Weighted Anderson clusters for the spin-½ Heisenberg J₁–J₂ chain

Each site n ∈ ℤ has a spin Sₙ of length ½ (ħ = 1), and

H = Σₙ [Sₙ·Sₙ₊₁ + 0.25 Sₙ·Sₙ₊₂].

Bound the ground-state energy per site, e, by sharing each coupling among its copies in a finite cluster, equally and then optimally.

Gaps come from the printed, rounded bounds.

If the translates of K add up to H, then e is at least K's lowest level. All bounds are verified and rounded outwards. On S₁S₂S₃, equal shares give

K = (1/2) (S₁·S₂ + S₂·S₃) + (1/4) S₁·S₃.

For total spin ½, with S₁ + S₂ of length 0 or 1, the matrix is [[−3/8, √3/16], [√3/16, −1/4]]. The sectors of K begin at −0.4375 for total spin ½ (2 multiplets) and 0.3125 for 3/2 (1). So e ≥ −0.4375.

On S₁…S₅, equal shares give

K = (1/4) (S₁·S₂ + S₂·S₃ + S₃·S₄ + S₄·S₅) + (1/12) (S₁·S₃ + S₂·S₄ + S₃·S₅).

The sectors of K begin at −0.4375 for total spin ½ (5 multiplets), −0.165 for 3/2 (4) and 0.3125 for 5/2 (1). So e ≥ −0.4375.

The lowest multiplet has ⟨S₁·S₂⟩ = −0.61, ⟨S₂·S₃⟩ = −0.34, ⟨S₃·S₄⟩ = −0.34 and ⟨S₄·S₅⟩ = −0.61; ⟨S₁·S₃⟩ = 0.20, ⟨S₂·S₄⟩ = 0.07 and ⟨S₃·S₅⟩ = 0.20. To first order, moving part of a positive coupling to a copy with a higher mean raises the level. Optimizing and rounding gives

K = (1/6) S₁·S₂ + (1/3) S₂·S₃ + (1/3) S₃·S₄ + (1/6) S₄·S₅ + (1/12) S₁·S₃ + (1/12) S₂·S₄ + (1/12) S₃·S₅.

The sectors of K begin at −(8 + √145)/48 ≈ −0.418 for total spin ½, −13/48 ≈ −0.271 for 3/2 and 0.3125 for 5/2. So e ≥ −0.418.

Matrix-product states of bond dimension χ give e ≤ −0.386 (χ = 2), −0.3997 (χ = 4), −0.4004 (χ = 8) and −0.4005 (χ = 16 to 48). For 11 of the 12 clusters tried, picked by their results, the table has the lower bound with equal shares, that level's total spin, and the bound with optimized shares. A gap is the distance to −0.4005 as a fraction of |e| ≈ 0.4005.

cluster | states | equal shares | total spin | gap | optimized | gap | time
S₁S₂S₃ | 8 | −0.4375 | ½ | 9.2% | −0.4375 | 9.2% | 0.01 s
S₁…S₄ | 16 | −0.504 | 0 | 26% | −0.4375 | 9.2% | 0.01 s
S₁…S₅ | 32 | −0.4375 | ½ | 9.2% | −0.418 | 4.4% | 0.01 s
S₁…S₆ | 64 | −0.460 | 0 | 15% | −0.418 | 4.4% | 0.02 s
S₁…S₇ | 128 | −0.431 | ½ | 7.6% | −0.4101 | 2.4% | 0.03 s
S₁…S₈ | 256 | −0.442 | 0 | 10% | −0.4101 | 2.4% | 0.1 s
S₁…S₉ | 512 | −0.426 | ½ | 6.4% | −0.4067 | 1.5% | 0.2 s
S₁…S₁₀ | 1024 | −0.433 | 0 | 8.1% | −0.4067 | 1.5% | 0.7 s
S₁…S₁₁ | 2048 | −0.422 | ½ | 5.4% | −0.4048 | 1.1% | 0.7 s
S₁…S₁₂ | 4096 | −0.427 | 0 | 6.6% | −0.4048 | 1.1% | 3 s
S₁…S₁₃ | 8192 | −0.419 | ½ | 4.6% | −0.4037 | 0.80% | 2 s

So −0.4037 ≤ e ≤ −0.4005. The lower bound comes from the row S₁…S₁₃, by a separate certificate that is not printed. Optimized, S₁…S₅ already beats the −0.419 of 13 spins with equal shares. On S₁…S₁₁ optimizing gains 0.0172. With the rest kept equal, reweighting Sₙ·Sₙ₊₁ alone recovers 99% of the unrounded gain; Sₙ·Sₙ₊₂ alone, 86% (separate gains need not add up).

On S₁…S₁₃, the rounded shares below, listed from left to right, prove e ≥ −0.4040. This cluster's −0.4037 in the table above uses the shares before rounding. At the optimum, some state of the lowest level gives all copies of a term one mean. The means are uncertified.

term | copies' means at equal shares | new shares | common mean at the optimum | trial state
Sₙ·Sₙ₊₁ | −0.68, −0.23, −0.58, −0.33, −0.50, −0.41, −0.41, −0.50, −0.33, −0.58, −0.23, −0.68 | 0.02, 0.04, 0.07, 0.1, 0.13, 0.14, 0.14, 0.13, 0.1, 0.07, 0.04, 0.02 | −0.444 | −0.439
Sₙ·Sₙ₊₂ | 0.16, 0.11, 0.17, 0.13, 0.17, 0.13, 0.17, 0.13, 0.17, 0.11, 0.16 | 0.01, 0.01, 0.03, 0.02, 0.04, 0.03, 0.04, 0.02, 0.03, 0.01, 0.01 | 0.160 | 0.155

Periodic rings have the uncertified energies per site −0.403670 for 14 sites (inside [−0.4037, −0.4005]), −0.3952 for 15 (above) and −0.4029 for 16 (inside).

With coupling J on Sₙ·Sₙ₊₂, the cluster S₁…S₅ has these rounded best shares. The upper bounds use χ ≤ 16.

J | equal-share bound | shares of Sₙ·Sₙ₊₁ | Sₙ·Sₙ₊₂ | e ≥ | e ≤
0.125 | −0.459 | 0.2, 0.3, 0.3, 0.2 | 0.1, −0.075, 0.1 | −0.442 | −0.421
0.375 | −0.420 | 1/6, 1/3, 1/3, 1/6 | 0.125, 0.125, 0.125 | −0.396 | −0.383
0.5 | −0.406 | 0, 0.5, 0.5, 0 | 0, 0.5, 0 | −0.375 | −0.374999
0.75 | −0.490 | 0.15, 0.35, 0.35, 0.15 | 0.35, 0.05, 0.35 | −0.442 | −0.408